Which operators carry a lower bound: 6 electrons in 6 orbitals of nitromethane with its N–O4 bond stretched to 1.35 Å

Nitromethane (CH₃NO₂, SMILES C[N+](=O)[O-], with its heavy atoms numbered from the left), with its N–O4 bond stretched from 1.21 to 1.35 Å. Bond lengths in Å: C–N 1.47; N–O3 1.21. We keep 6 electrons in 6 localized RHF/cc-pVDZ orbitals, and freeze the other 26. Filled in the mean field: 1 = σ(C–N), 2 = σ(N–O4), 3 = π(N–O3). Empty: 4 = π*(O3–N–O4), 5 = σ*(N–O4), 6 = σ*(C–N).

Let a_p and b_p remove an up and a down electron from orbital p, and E_pq = a_p†a_q + b_p†b_q. Then H = Σ h_pq E_pq + ½ Σ (pq|rs) (E_pq E_rs − δ_qr E_ps) is defined by these rounded integrals, with h_pq = h_qp and (pq|rs) = (qp|rs) = (rs|pq). Any others are set to zero. That can drop small repulsion integrals, apart from their mean field, which we add to h. With that and the rounding, this H is only a model of the active space. Energies are in millihartree.
h11 = −3547, h22 = −3599, h33 = −2799, h44 = −2703, h55 = −2407, h66 = −2253, h12 = −200, h13 = 1, h15 = −21, h16 = 485, h23 = −1, h25 = −412, h26 = −27, h34 = 369, h46 = −3, h56 = −27
(11|11) = 796, (11|22) = 484, (11|33) = 409, (11|44) = 486, (11|55) = 456, (11|66) = 663, (22|22) = 823, (22|33) = 393, (22|44) = 518, (22|55) = 738, (22|66) = 428, (33|33) = 604, (33|44) = 515, (33|55) = 379, (33|66) = 364, (44|44) = 547, (44|55) = 505, (44|66) = 425, (55|55) = 736, (55|66) = 405, (66|66) = 636
(12|12) = 20, (13|13) = 17, (14|14) = 35, (15|15) = 21, (16|16) = 161, (23|23) = 11, (24|24) = 24, (25|25) = 202, (26|26) = 19, (34|34) = 153, (35|35) = 9, (36|36) = 8, (45|45) = 28, (46|46) = 19, (56|56) = 19
(11|12) = 6, (11|15) = −13, (11|16) = −94, (11|25) = 123, (11|26) = −26, (11|34) = −120, (11|56) = 4, (22|12) = 37, (22|15) = 37, (22|16) = −120, (22|25) = 22, (22|26) = 27, (22|34) = −121, (22|56) = 3, (33|15) = −11, (33|16) = −85, (33|25) = 85, (33|26) = 16, (33|34) = 74, (33|56) = 30, (44|12) = 15, (44|15) = 5, (44|16) = −117, (44|25) = 74, (44|26) = 13, (44|34) = −36, (44|56) = 18, (55|12) = 23, (55|15) = 29, (55|16) = −114, (55|25) = −37, (55|26) = 27, (55|34) = −106, (66|12) = −4, (66|15) = −14, (66|16) = −17, (66|25) = 102, (66|26) = −24, (66|34) = −92, (66|56) = 3
(12|15) = 18, (12|16) = −19, (12|25) = 13, (12|26) = −9, (12|34) = −12, (12|56) = −12, (13|14) = −24, (13|23) = 6, (13|24) = −10, (13|35) = 4, (13|36) = −10, (13|45) = −8, (13|46) = 16, (14|23) = −10, (14|24) = 15, (14|35) = −7, (14|36) = 14, (14|45) = 14, (14|46) = −24, (15|16) = −6, (15|25) = −5, (15|26) = −9, (15|34) = −7, (15|56) = −15, (16|25) = −55, (16|26) = −16, (16|34) = 47, (16|56) = −16, (23|24) = −15, (23|35) = 9, (23|45) = −14, (23|46) = 5, (24|35) = −12, (24|36) = 4, (24|45) = 17, (24|46) = −9, (25|34) = −36, (25|56) = 20, (26|56) = 15, (34|56) = 3, (35|45) = −13, (35|46) = 4, (36|45) = 4, (36|46) = −11, (45|46) = −7

E₀ is the lowest energy of this finite-basis H for 6 electrons with total spin 0. ⟨H⟩ is linear in the moments γ_pq = ⟨E_pq⟩ and Γ(pq|rs) = ⟨E_pq E_rs⟩ − δ_qr γ_ps, the spin-free one- and two-electron reduced density matrices (RDMs). As H is real, we can take the state to be real, with γ_pq = γ_qp and Γ(pq|rs) = Γ(rs|pq) = Γ(qp|sr). Minimizing ⟨H⟩ over all values of the moments that meet a chosen set of necessary conditions is a semidefinite program, and gives a lower bound (the variational 2-RDM method, or bootstrap).

Our operators are the excitations E_pq, the triplet excitations M_pq = √6 b_p†a_q, the singlet pairs S_pq = b_q a_p + b_p a_q, the triplet pairs T_pq = √6 a_q a_p, the hole pairs S† and T†, and c_p = √2 a_p and c†. The square roots only clear fractions. Averaging a state over all directions of its spin leaves γ and Γ unchanged, so we always do so, for trial states too. Then γ and Γ determine the averages of our operators' products. Normal ordering gives
⟨E_pq†E_rs⟩ = δ_pr γ_qs + Γ(qp|rs)
⟨M_pq†M_rs⟩ = 3δ_pr γ_qs − Γ(qp|rs) − 2Γ(qs|rp)
⟨S_pq†S_rs⟩ = Γ(pr|qs) + Γ(ps|qr)
⟨T_pq†T_rs⟩ = Γ(pr|qs) − Γ(ps|qr)
For holes, add 2δ_pq w_rs + 2δ_rs w_pq − δ_ps w_rq − δ_rq w_ps to each Γ(pq|rs), where w = δ − γ.

The N-representability conditions that we impose are:
- Sum rules, two for the number of electrons and one for the total spin: Σ γ_pp = 6, Σ_r Γ(pq|rr) = 5γ_pq and Σ_r Γ(pr|rq) = −γ_pq.
- Box bounds: 0 ≤ γ_pp ≤ 2, 0 ≤ Γ(pp|qq) ≤ 4, and any other γ is within ±1 and Γ within ±2.
- ⟨A†A⟩ ≥ 0 for each single operator A above.
- The square O†O has ⟨O†O⟩ ≥ 0 for every real combination O of the operators in a chosen basis, so that their moment matrix ⟨A†B⟩ is positive semidefinite. It has a block for each type of operator, and the constant 1 counts as type E. Complete blocks give the P (S, T), Q (S†, T†) and G (E, M) conditions.

This H is small enough to diagonalize, so we do that first. To make a trial state, we take the main kets of the exact lowest state, and optimize and round their amplitudes. This trial state, which we don't normalize, gives an upper bound. In its kets, pq creates the singlet pair a_p†b_q† + a_q†b_p†, and pp creates a_p†b_p†.
ψ = 200|11 22 33⟩ − 35|11 22 44⟩ − 19|11 33 55⟩ − 16|22 33 66⟩ − 7|11 22 34⟩ + 4|16 25 33⟩ − 3|11 23 45⟩ + 3|11 44 55⟩ − 3|12 33 66⟩ + 3|13 22 46⟩ − 3|22 33 44⟩ + 3|22 44 66⟩ − 2|11 33 44⟩ − 2|12 33 55⟩ + 2|16 22 33⟩ − 2|16 22 34⟩ + 2|33 55 66⟩ − |11 33 66⟩ − |13 22 45⟩ + |15 26 33⟩ − |16 22 44⟩ − |16 25 44⟩
Its energy is U ≈ −12687.014, and its correlation energy, counted from its first ket, is 68. The orbitals hold 1.98, 1.98, 1.94, 0.06, 0.02 and 0.02 electrons. By the gap we mean U minus the lower bound, and by a gain or loss a rise or fall of the lower bound. We also use E₀ to judge our progress and decide when to stop.

We start with all 157 operators in the basis. The bound is then −12693.77, and the gap is 6.76. Adding the T1 and T2 conditions as well, ⟨O†O + OO†⟩ ≥ 0 for every cubic O, would leave 1.263. The question is which of our operators the bound needs, if we let the gap grow to a limit of about 33. Choices are made before rounding, and ties or very near ties are broken arbitrarily. Gains, losses and computed bounds follow from the rounded gaps, so a very small gain or loss shows as zero. Moments, matrix entries, weights and other diagnostics are each rounded from unrounded values, so they can disagree in the last digits, or show as zero when small. Numbers are computed in floating point unless they are called proved. Proved bounds are rounded outwards, and the windows between them come from the printed numbers, as do percentages. By the minimizer we mean the optimal moments, taken near their analytic centre if they aren't unique.

Leaving aside the smallest blocks:
block | operators | gap without it | gap with no other block
E | 37 | 128.9 | 76.1
M | 36 | 13.42 | 470
S | 21 | 8.60 | 2670
S† | 21 | 9.78 | 2336
T | 15 | 6.85 | 10223
T† | 15 | 6.82 | 10034

The dual solution is a certificate: it writes ⟨H⟩ as the bound plus nonnegative terms, such as weighted squares. A term's slack is its value in ψ, so the slacks add up to the gap and show where the bound, or ψ, falls short. In a tight certificate, an operator's square can therefore have a large weight only if the operator nearly annihilates ψ. A certificate's split into squares isn't unique, so squares that we quote in different places can come from different splits.

These are some of the certificate's main squares:
weight | operator | slack
527 | E25 − 0.35 E55 − 0.35 E22 + 0.72 + … | 0.5
431 | E16 − 0.33 E22 − 0.31 E55 + 1.15 + … | 0.3
315 | E22 + 0.98 E55 + 0.41 E44 − 2.8 + … | 0.4
119 | E34 + 0.86 E33 + 0.75 E44 − 1.54 + … | 0.3
114 | M25 + 0.15 M66 − 0.14 M22 + 0.13 M11 + … | 0.2
70 | S44 + 0.17 S33 + 0.15 S55 + 0.14 S66 + … | 0.5
The sum E22 + E55 counts the electrons in σ(N–O4) and σ*(N–O4) together, and that number fluctuates much less than its parts: its variance is 0.0012 in ψ, against 0.038 for E55 alone.
The sum E22 + E55 counts the electrons in σ(N–O4) and σ*(N–O4) together, and that number fluctuates much less than its parts: its variance is 0.0012 in ψ, against 0.038 for E22 alone.
The sum E33 + E44 counts the electrons in π(N–O3) and π*(O3–N–O4) together, and that number fluctuates much less than its parts: its variance is 0.0012 in ψ, against 0.12 for E33 alone.

We first remove the whole of blocks T†, c and c†, which leaves a gap of 6.82. We then try removing each operator in turn, and drop E66, M13, M14, M23, M24, M31, M32, M35, M36, M41, M42, M45, M46, M53, M54, M55, M63, M64, S14, S15, S24, S26, S35, S23†, S26†, S35†, S36†, S45†, T12, T13, T14, T23, T24, T35, T36, T45, T46 and T56, which add little. That leaves a gap of 6.98. From here we remove one operator at a time. Removing an operator is like adding an infinite ε to its diagonal entry in the moment matrix. As ε grows, the bound falls at the rate Z, the operator's diagonal entry in the certificate's Gram matrix. But Z shrinks as other operators take over, at first over the range r = −Z/(dZ/dε). So Zr is a rough guide to the loss. It is usually too low, and far too low if the others can't take over fully. One extra solve gives Z and r for every operator, from the interior-point solver's Hessian on the central path at a barrier weight of gap/200. The first time, we try every removal by solving again. After that we try the four with the least Zr, five at random, and those that lost least when last tried. We take the one that loses least, and the tables show it with a random sample of the others that we tried.

Next we remove these, with the gap after each: S16 → 7.00; S36 → 7.03; M21 → 7.08; E63 → 7.12; E53 → 7.17; S46† → 7.22; S24† → 7.23; S14† → 7.23; S13† → 7.23; S15† → 7.28.

With 82 operators left, the gap is 7.28. We try 10 removals, and show 7.
operator | Z | r | Zr | loss
E14 | 47 | 0.010 | 0.47 | 10.48
E32 | 5.7 | 0.033 | 0.19 | 0.37
M15 | 5.3 | 0.025 | 0.13 | 0.55
M16 | 54 | 0.0065 | 0.35 | 2.47
M65 | 1.6 | 0.043 | 0.069 | 0.08
S25 | 13 | 0.0045 | 0.059 | 0.14
S56† | 0.044 | 1.4 | 0.062 | 0.07
We remove S56†, which puts a singlet pair into σ*(N–O4) and σ*(C–N).
The new minimizer has Γ(33|34) = −0.074 (−0.067 in ψ; coefficient 148 in ⟨H⟩, counting every term with this moment) and Γ(35|36) = −0.05 (0.00 in ψ; coefficient 0 in ⟨H⟩). For A = S33†, B = S34†, C = S44† and D = S56†,
⟨A†A⟩ = 4 − 4γ33 + 2Γ(33|33) = 0.1273
⟨A†B⟩ = −2γ34 + 2Γ(33|34) = −0.0291, ⟨B†B⟩ = 2 − γ33 − γ44 + Γ(33|44) + Γ(34|43) = 0.0080
⟨A†C⟩ = 2Γ(34|34) = −0.6915, ⟨B†C⟩ = −2γ34 + 2Γ(34|44) = 0.147, ⟨C†C⟩ = 4 − 4γ44 + 2Γ(44|44) = 3.852
⟨A†D⟩ = 2Γ(35|36) = −0.095, ⟨B†D⟩ = Γ(35|46) + Γ(36|45) = 0.003, ⟨C†D⟩ = 2Γ(45|46) = 0.01, ⟨D†D⟩ = 2 − γ55 − γ66 + Γ(55|66) + Γ(56|65) = 1.96
So O = A + 0.5B + 0.16C + 0.05D has ⟨O†O⟩ = −0.0032, against 0.0054 in ψ.

Next we remove these, with the gap after each: M65 → 7.42; M56 → 7.48; S23 → 7.59; S12 → 7.70; S13 → 7.80; S25 → 7.91; S56 → 7.98; M22 → 8.14; M62 → 8.34.

With 72 operators left, the gap is 8.34. We try 11 removals, and show 5.
operator | Z | r | Zr | loss
E31 | 16 | 0.035 | 0.56 | 0.86
E62 | 0.35 | 2.0 | 0.70 | 1.15
M51 | 0.048 | 4.3 | 0.21 | 0.27
S44 | 9.2 | 0.011 | 0.10 | 1.17
S46 | 5.5 | 0.019 | 0.10 | 0.22
We remove S46, which takes a singlet pair from π*(O3–N–O4) and σ*(C–N).
The new minimizer has Γ(44|56) = 0.031 (0.000 in ψ; coefficient 36 in ⟨H⟩), Γ(44|55) = 0.005, Γ(44|66) = 0.017, Γ(45|54) = −0.005, Γ(45|64) = 0.000 and Γ(46|64) = −0.005. For O = S45 − 0.8 S46,
⟨O†O⟩ = [Γ(44|55) + Γ(45|54)] + 0.64[Γ(44|66) + Γ(46|64)] − 1.6[Γ(44|56) + Γ(45|64)] = 0.000 + 0.008 − 0.050 = −0.042, against 0.0059 in ψ.

Next we remove these, with the gap after each: S45 → 8.56; M33 → 8.77; M51 → 9.02; S34 → 9.23.

With 67 operators left, the gap is 9.23. We try 9 removals, and show 7.
operator | Z | r | Zr | loss
E41 | 0.63 | 1.5 | 0.95 | 1.70
M11 | 21 | 0.012 | 0.25 | 0.27
M16 | 43 | 0.0074 | 0.32 | 3.76
M26 | 3.4 | 0.038 | 0.13 | 0.23
S33 | 0.50 | 0.28 | 0.14 | 0.47
S16† | 16 | 0.0086 | 0.14 | 0.16
S25† | 36 | 0.0055 | 0.20 | 0.37
We remove S16†, which puts a singlet pair into σ(C–N) and σ*(C–N).
The new minimizer has Γ(15|62) = 0.004 (0.000 in ψ; coefficient −18 in ⟨H⟩) and Γ(12|65) = 0.0035 (0.0002 in ψ; coefficient −24 in ⟨H⟩). For A = S16†, B = S25† and C = S34†,
⟨A†A⟩ = 2 − γ11 − γ66 + Γ(11|66) + Γ(16|61) = 0.006
⟨A†B⟩ = Γ(12|65) + Γ(15|62) = 0.0075, ⟨B†B⟩ = 2 − γ22 − γ55 + Γ(22|55) + Γ(25|52) = 0.003
⟨A†C⟩ = Γ(13|64) + Γ(14|63) = −0.007, ⟨B†C⟩ = Γ(23|54) + Γ(24|53) = −0.001, ⟨C†C⟩ = 2 − γ33 − γ44 + Γ(33|44) + Γ(34|43) = 0.009
So O = A − B + 0.4C has ⟨O†O⟩ = −0.0094, against 0.0091 in ψ.

Next we remove M26, which leaves a gap of 9.59.

With 65 operators left, the gap is 9.59. We try 13 removals, and show 9.
operator | Z | r | Zr | loss
E34 | 161 | 0.031 | 5.0 | 39.5
E36 | 40 | 0.041 | 1.6 | 90.6
E42 | 0.57 | 2.9 | 1.7 | 16.61
E55 | 269 | 0.016 | 4.3 | 53.2
M11 | 24 | 0.014 | 0.34 | 0.40
M12 | 3.9 | 0.047 | 0.18 | 0.25
M44 | 11 | 0.016 | 0.18 | 0.26
S25† | 25 | 0.0069 | 0.17 | 0.36
T26 | 9.3 | 0.042 | 0.39 | 0.43
We remove M12, which moves an electron from σ(N–O4) to σ(C–N) and flips its spin.
The new minimizer has Γ(12|44) = −0.023 (0.000 in ψ; coefficient 30 in ⟨H⟩) and Γ(44|44) = 0.067 (0.060 in ψ). For A = M44, B = M12, C = M66 and D = M34,
⟨A†A⟩ = 3γ44 − 3Γ(44|44) = 0.015
⟨A†B⟩ = −Γ(12|44) − 2Γ(14|42) = 0.019, ⟨B†B⟩ = 3γ22 − 2Γ(11|22) − Γ(12|21) = 0.030
⟨A†C⟩ = −Γ(44|66) − 2Γ(46|64) = −0.009, ⟨B†C⟩ = −Γ(12|66) − 2Γ(16|62) = 0.006, ⟨C†C⟩ = 3γ66 − 3Γ(66|66) = 0.013
⟨A†D⟩ = −3Γ(34|44) = −0.042, ⟨B†D⟩ = −Γ(12|43) − 2Γ(13|42) = 0.010, ⟨C†D⟩ = −Γ(34|66) − 2Γ(36|64) = 0.005, ⟨D†D⟩ = 3γ44 − 2Γ(33|44) − Γ(34|43) = 0.20
So O = A − 0.6B + 0.5C + 0.2D has ⟨O†O⟩ = −0.017, against 0.023 in ψ.

With 64 operators left, the gap is 9.84. We try 10 removals, and show 7.
operator | Z | r | Zr | loss
E26 | 79 | 0.028 | 2.2 | 31.0
E32 | 5.4 | 0.040 | 0.22 | 0.46
E46 | 44 | 0.015 | 0.66 | 33.0
E64 | 11 | 0.043 | 0.47 | 18.01
M44 | 10 | 0.015 | 0.15 | 0.20
M66 | 16 | 0.012 | 0.19 | 0.32
S25† | 22 | 0.0074 | 0.16 | 0.38
We remove M44, which flips the spin in π*(O3–N–O4).
The new minimizer has Γ(44|66) = 0.034 (0.003 in ψ) and Γ(44|44) = 0.068 (0.060 in ψ). For A = M44 and B = M66,
⟨A†A⟩ = 3γ44 − 3Γ(44|44) = 0.014
⟨A†B⟩ = −Γ(44|66) − 2Γ(46|64) = −0.027, ⟨B†B⟩ = 3γ66 − 3Γ(66|66) = 0.011
So O = A + B has ⟨O†O⟩ = −0.029, against 0.017 in ψ.

Next we remove these, with the gap after each: M66 → 10.23; M11 → 10.40; S25† → 10.85; S22 → 11.29; S55 → 11.59; S33 → 11.75; S44 → 12.02; S11 → 12.07; S66 → 12.07.

With 54 operators left, the gap is 12.07. We try 8 removals.
operator | Z | r | Zr | loss
1 | 3439 | 0.0035 | 12 | 156.5
E32 | 6.5 | 0.042 | 0.27 | 0.45
E56 | 24 | 0.020 | 0.48 | 33.8
M15 | 4.9 | 0.073 | 0.36 | 1.24
S12† | 16 | 0.023 | 0.37 | 0.53
S55† | 1.2 | 0.87 | 1.0 | 20.7
T15 | 6.5 | 0.047 | 0.31 | 0.55
T25 | 67 | 0.010 | 0.67 | 0.90
We remove E32, which moves an electron from σ(N–O4) to π(N–O3). That makes E33 matter more: its loss rises from 113.7 to 266.4.
The new minimizer has Γ(23|23) = 0.018 (0.003 in ψ; coefficient 11 in ⟨H⟩) and Γ(23|35) = −0.011 (0.001 in ψ; coefficient 18 in ⟨H⟩). For A = E23, B = E35, C = E45 and D = E32,
⟨A†A⟩ = γ33 + Γ(23|32) = 0.015
⟨A†B⟩ = Γ(23|53) = 0.008, ⟨B†B⟩ = γ55 + Γ(35|53) = 0.011
⟨A†C⟩ = Γ(23|54) = −0.001, ⟨B†C⟩ = Γ(35|54) = −0.001, ⟨C†C⟩ = γ55 + Γ(45|54) = 0.018
⟨A†D⟩ = Γ(23|23) = 0.018, ⟨B†D⟩ = γ25 + Γ(23|35) = −0.015, ⟨C†D⟩ = Γ(23|45) = 0.029, ⟨D†D⟩ = γ22 + Γ(23|32) = 0.065
So O = A − B + 0.9C − 0.8D has ⟨O†O⟩ = −0.028, against 0.054 in ψ.

With 53 operators left, the gap is 12.52. We try 10 removals, and show 8.
operator | Z | r | Zr | loss
E11 | 18 | 0.15 | 2.7 | 511
E22 | 319 | 0.048 | 15 | 931
E65 | 22 | 0.025 | 0.55 | 35.9
S12† | 17 | 0.025 | 0.43 | 2.26
S34† | 64 | 0.022 | 1.4 | 8.71
T15 | 6.8 | 0.053 | 0.36 | 0.64
T26 | 10 | 0.050 | 0.50 | 0.87
T34 | 28 | 0.016 | 0.45 | 0.73
We remove T15, which takes a triplet pair from σ(C–N) and σ*(N–O4).
The new minimizer has Γ(14|53) = −0.006 (0.000 in ψ; coefficient −14 in ⟨H⟩) and Γ(11|55) = 0.020 (0.039 in ψ). For A = T34, B = T15 and C = T26,
⟨A†A⟩ = Γ(33|44) − Γ(34|43) = 0.002
⟨A†B⟩ = Γ(13|54) − Γ(14|53) = 0.010, ⟨B†B⟩ = Γ(11|55) − Γ(15|51) = 0.039
⟨A†C⟩ = Γ(23|64) − Γ(24|63) = −0.007, ⟨B†C⟩ = Γ(12|56) − Γ(16|52) = 0.025, ⟨C†C⟩ = Γ(22|66) − Γ(26|62) = 0.033
So O = A − 0.5B + 0.5C has ⟨O†O⟩ = −0.010, against 0.019 in ψ.

With 52 operators left, the gap is 13.16. We try 10 removals, and show 6.
operator | Z | r | Zr | loss
E46 | 23 | 0.021 | 0.48 | 57.1
E51 | 0.32 | 2.2 | 0.70 | 1.36
E64 | 13 | 0.062 | 0.81 | 62.7
S66† | 0.87 | 1.5 | 1.3 | 19.0
T25 | 54 | 0.0061 | 0.33 | 0.68
T34 | 23 | 0.012 | 0.28 | 0.61
We remove T34, which takes a triplet pair from π(N–O3) and π*(O3–N–O4).
The new minimizer has Γ(13|64) = −0.012 (−0.001 in ψ; coefficient 32 in ⟨H⟩), Γ(14|63) = 0.006 (0.000 in ψ; coefficient 28 in ⟨H⟩), Γ(11|66) = 0.004, Γ(16|61) = 0.003, Γ(33|44) = 0.004 and Γ(34|43) = 0.004. For O = T16 + T34,
⟨O†O⟩ = [Γ(11|66) − Γ(16|61)] + [Γ(33|44) − Γ(34|43)] + 2[Γ(13|64) − Γ(14|63)] = 0.001 + 0.000 − 0.036 = −0.035, against 0.0048 in ψ.

Next we remove these, with the gap after each: E31 → 14.34; T26 → 14.86; T16 → 15.28; T25 → 15.28.

With 47 operators left, the gap is 15.28. We try 11 removals, and show 7.
operator | Z | r | Zr | loss
E56 | 40 | 0.017 | 0.68 | 36.3
E62 | 0.65 | 2.3 | 1.5 | 2.57
E65 | 34 | 0.018 | 0.61 | 34.5
M15 | 4.4 | 0.081 | 0.36 | 0.92
M25 | 89 | 0.052 | 4.6 | 6.25
M61 | 0.85 | 2.9 | 2.5 | 3.42
S12† | 18 | 0.021 | 0.38 | 27.3
We remove M15, which moves an electron from σ*(N–O4) to σ(C–N) and flips its spin.
The new minimizer has Γ(14|35) = 0.18 (0.01 in ψ; coefficient −14 in ⟨H⟩). For A = M34, B = M15 and C = M43,
⟨A†A⟩ = 3γ44 − 2Γ(33|44) − Γ(34|43) = 0.20
⟨A†B⟩ = −2Γ(13|45) − Γ(15|43) = 0.009, ⟨B†B⟩ = 3γ55 − 2Γ(11|55) − Γ(15|51) = 0.05
⟨A†C⟩ = −3Γ(34|34) = 1.07, ⟨B†C⟩ = −2Γ(14|35) − Γ(15|34) = −0.40, ⟨C†C⟩ = 3γ33 − 2Γ(33|44) − Γ(34|43) = 5.77
So O = A − 0.9B − 0.2C has ⟨O†O⟩ = −0.12, against 0.007 in ψ.

With 46 operators left, the gap is 16.20. We try 12 removals, and show 6.
operator | Z | r | Zr | loss
E13 | 94 | 0.053 | 5.0 | 230.7
E41 | 1.3 | 2.8 | 3.6 | 28.0
E51 | 0.43 | 2.2 | 0.95 | 1.57
E56 | 43 | 0.016 | 0.69 | 36.6
M34 | 22 | 0.023 | 0.51 | 2.32
S12† | 19 | 0.023 | 0.44 | 27.2
We remove E51, which moves an electron from σ(C–N) to σ*(N–O4).
The new minimizer has Γ(15|25) = 0.08 (0.02 in ψ; coefficient −10 in ⟨H⟩) and Γ(25|25) = −0.214 (−0.187 in ψ; coefficient 202 in ⟨H⟩). For A = E25, B = E16, C = E52 and D = E51,
⟨A†A⟩ = γ55 + Γ(25|52) = 0.0281
⟨A†B⟩ = Γ(16|52) = −0.0163, ⟨B†B⟩ = γ66 + Γ(16|61) = 0.030
⟨A†C⟩ = Γ(25|25) = −0.214, ⟨B†C⟩ = Γ(16|25) = 0.074, ⟨C†C⟩ = γ22 + Γ(25|52) = 1.98
⟨A†D⟩ = Γ(15|25) = 0.084, ⟨B†D⟩ = Γ(15|16) = 0.069, ⟨C†D⟩ = γ12 + Γ(15|52) = 0.00, ⟨D†D⟩ = γ11 + Γ(15|51) = 1.96
So O = A + 0.4B + 0.1C − 0.06D has ⟨O†O⟩ = −0.0036, against 0.0062 in ψ.

Next we remove these, with the gap after each: M34 → 20.28; E62 → 22.89; M61 → 26.03; M43 → 30.4.

Every removal that we try now would take the gap past our limit, so we stop. A check of all the removals shows that the cheapest, of M25, would raise it to 38.3. We end with these 41 operators, for which the bound is −12717.4 and the gap is 30.4:
Block E: all but E31, E32, E51, E53, E62, E63 and E66
Block M: M16, M25, M52
Block S†: S11†, S12†, S22†, S33†, S34†, S44†, S55†, S66†

Losses don't add. Two operators that can stand in for each other lose more together than the sum, and two that need each other lose less. We try a random 40 of the 607 pairs that share an orbital or a block. These are the three that lose most relative to the sum, the two that lose least, and three more at random:
A | B | without A | without B | without both
E11 | E44 | 525 | 861 | 1140
E12 | E61 | 84.0 | 51.4 | 206.4
E21 | E44 | 85.4 | 861 | 942
E25 | E43 | 256.6 | 69.9 | 426
E41 | E52 | 80.2 | 23.1 | 102.5
E43 | S33† | 69.9 | 132.4 | 436
E56 | E61 | 118.1 | 51.4 | 239.7
S33† | S44† | 132.4 | 23.5 | 137.9

The sum-of-squares certificate for the conditions that we chose, rounded to rational numbers and verified in exact arithmetic, proves E₀ ≥ −12717.5. These are some of its main squares:
weight | operator | slack
427 | E22 + 0.96 E55 + 0.47 E44 − 2.96 + … | 1.6
395 | E25 − 0.26 E16 − 0.14 E55 − 0.2 + … | 1.9
264 | E16 − 0.21 E11 − 0.18 E44 + 0.6 + … | 1.7
229 | E34 + 0.32 E33 + 0.21 E44 − 0.48 + … | 0.7
145 | S11† + 0.14 S22† + 0.13 S66† − 0.07 S34† + … | 1.9
98 | S33† + 0.44 S34† + 0.16 S44† + 0.03 S12† + … | 0.3
Since E25 takes an electron from the nearly empty σ*(N–O4), it nearly annihilates ψ, and its square averages to only 0.021 there.

With the trial state, we have proved −12717.5 ≤ E₀ ≤ −12687.0, a window of 30.5, or 45% of ψ's correlation energy. Our earlier diagonalization gave E₀ ≈ −12688.2, so the lower bound is off by 29.3 and the upper by 1.2.